The critical coupling of a confined well in two dimensions

(a) A particle in two dimensions is kept in r < 1, with ψ = 0 at r = 1. It has H = p² − λv, with ħ = 1 and v = (1 − r)(1 + 2r). Enclose the coupling λ₁ above which it has a negative level.
(b) As in (a), with v = (1 − r)(1 + 3r).
(c) As in (a), with v = (1 − r)(1 + 4r).

Bounds are rounded outwards (lower ones down, upper ones up), and β is rounded up. Gaps and percentages come from the rounded numbers as printed.

(a) The lowest state f is radial. Here ∇²f = f″ + f′/r, with weight r. The wall sets f(1) = 0. Let G invert f ↦ −∇²f; here Grⁿ = (1 − rⁿ⁺²)/((n + 2)²). Then 1/λ₁ is the top eigenvalue of the positive Birman–Schwinger operator K = Gv. The trace of K is (Gv)(0) = 1/4 + 1/9 − 1/8 = 17/72, so λ₁ ≥ 72/17 > 4.23.

For f > 0 and g = Kf, −∇²g = vf, so Barta's inequality and the Rayleigh quotient of g give inf f/g ≤ λ₁ ≤ ∫vfg/∫vg². Integrals use ∫rⁿ = 1/(n + 2) with the weight.

With f = 1, vf = 1 + r − 2r² and g = (1/72)h, where h = 17 − 18r² − 8r³ + 9r⁴.
  (1 − r)(17 + 17r − r² − 9r³)(f/g − 72/17) = 1296r²/17 + 576r³/17 − 648r⁴/17 = r²(1 − r)(72/17 + 648r/17) + 72r² ≥ 0
  ∫vfh = 17/2 + 17/3 − 13 − 26/5 + 37/6 + 25/7 − 9/4 = 1451/420
  ∫vh² = 289/2 + 289/3 − 595/2 − 884/5 + 791/3 + 1462/7 − 154 − 980/9 + 457/10 + 369/11 − 27/2 = 145231/3465
So λ₁ ≥ 72/17 > 4.23 and λ₁ ≤ 72·(1451/420)/(145231/3465) < 5.94.

By the trace, K's other eigenvalues are at most 17/72 − 145231/861894 ≤ 0.068 = β. This f has ∫vf² = 1/2 + 1/3 − 1/2 = 1/3, and Temple's inequality for K gives λ₁ ≥ (∫vfg − β∫vf²)/(∫vg² − β∫vfg) = (1451/30240 − 0.068·(1/3))/(145231/17962560 − 0.068·(1451/30240)) > 5.24.

So 5.24 ≤ λ₁ ≤ 5.94, a gap of 12% of λ₁ itself. Numerically (uncertified) λ₁ ≈ 5.819. On the same scale the lower bounds 4.23, 4.23 and 5.24 miss it by 27%, 27% and 10%, and the upper by 2.1%.

(b) The trace of K is (Gv)(0) = 1/4 + 2/9 − 3/16 = 41/144, so λ₁ ≥ 144/41 > 3.51.

With f = 1, vf = 1 + 2r − 3r² and g = (1/144)h, where h = 41 − 36r² − 32r³ + 27r⁴.
  (1 − r)(41 + 41r + 5r² − 27r³)(f/g − 7/2) = 1/2 + 126r² + 112r³ − 189r⁴/2 = r³(112 − 189r/2) + 126r² + 1/2 ≥ 0
  ∫vfh = 41/2 + 82/3 − 159/4 − 104/5 + 71/6 + 150/7 − 81/8 = 8753/840
  ∫vh² = 1681/2 + 3362/3 − 7995/4 − 8528/5 + 3559/3 + 17196/7 − 3421/4 − 10480/9 + 33/10 + 6642/11 − 729/4 = 4225847/13860
So λ₁ ≥ 7/2 = 3.5 and λ₁ ≤ 144·(8753/840)/(4225847/13860) < 4.93.

By the trace, K's other eigenvalues are at most 41/144 − 4225847/20797128 ≤ 0.082 = β. This f has ∫vf² = 1/2 + 2/3 − 3/4 = 5/12, and Temple's inequality for K gives λ₁ ≥ (∫vfg − β∫vf²)/(∫vg² − β∫vfg) = (8753/120960 − 0.082·(5/12))/(4225847/287400960 − 0.082·(8753/120960)) > 4.35.

So 4.35 ≤ λ₁ ≤ 4.93, a gap of 12% of λ₁ itself. Numerically (uncertified) λ₁ ≈ 4.826. On the same scale the lower bounds 3.51, 3.50 and 4.35 miss it by 27%, 27% and 9.9%, and the upper by 2.2%.

(c) The trace of K is (Gv)(0) = 1/4 + 1/3 − 1/4 = 1/3, so λ₁ ≥ 3.

With f = 1, vf = 1 + 3r − 4r² and g = (1/12)h, where h = 4 − 3r² − 4r³ + 3r⁴.
  (1 − r)(4 + 4r + r² − 3r³)(f/g − 3) = 9r² + 12r³ − 9r⁴ = r³(12 − 9r) + 9r² ≥ 0
  ∫vfh = 2 + 4 − 19/4 − 13/5 + 1/2 + 25/7 − 3/2 = 171/140
  ∫vh² = 8 + 16 − 22 − 104/5 + 11/2 + 251/7 − 31/4 − 14 − 11/2 + 123/11 − 3 = 5373/1540
So λ₁ ≥ 3 and λ₁ ≤ 12·(171/140)/(5373/1540) = 836/199 < 4.202.

By the trace, K's other eigenvalues are at most 1/3 − 199/836 ≤ 0.096 = β. This f has ∫vf² = 1/2 + 1 − 1 = 1/2, and Temple's inequality for K gives λ₁ ≥ (∫vfg − β∫vf²)/(∫vg² − β∫vfg) = (57/560 − 0.096·(1/2))/(597/24640 − 0.096·(57/560)) = 55220/14843 > 3.720.

So 3.720 ≤ λ₁ ≤ 4.202, a gap of 12% of λ₁ itself. Numerically (uncertified) λ₁ ≈ 4.1202. On the same scale the lower bounds 3.000, 3.000 and 3.720 miss it by 27%, 27% and 9.7%, and the upper by 2.0%.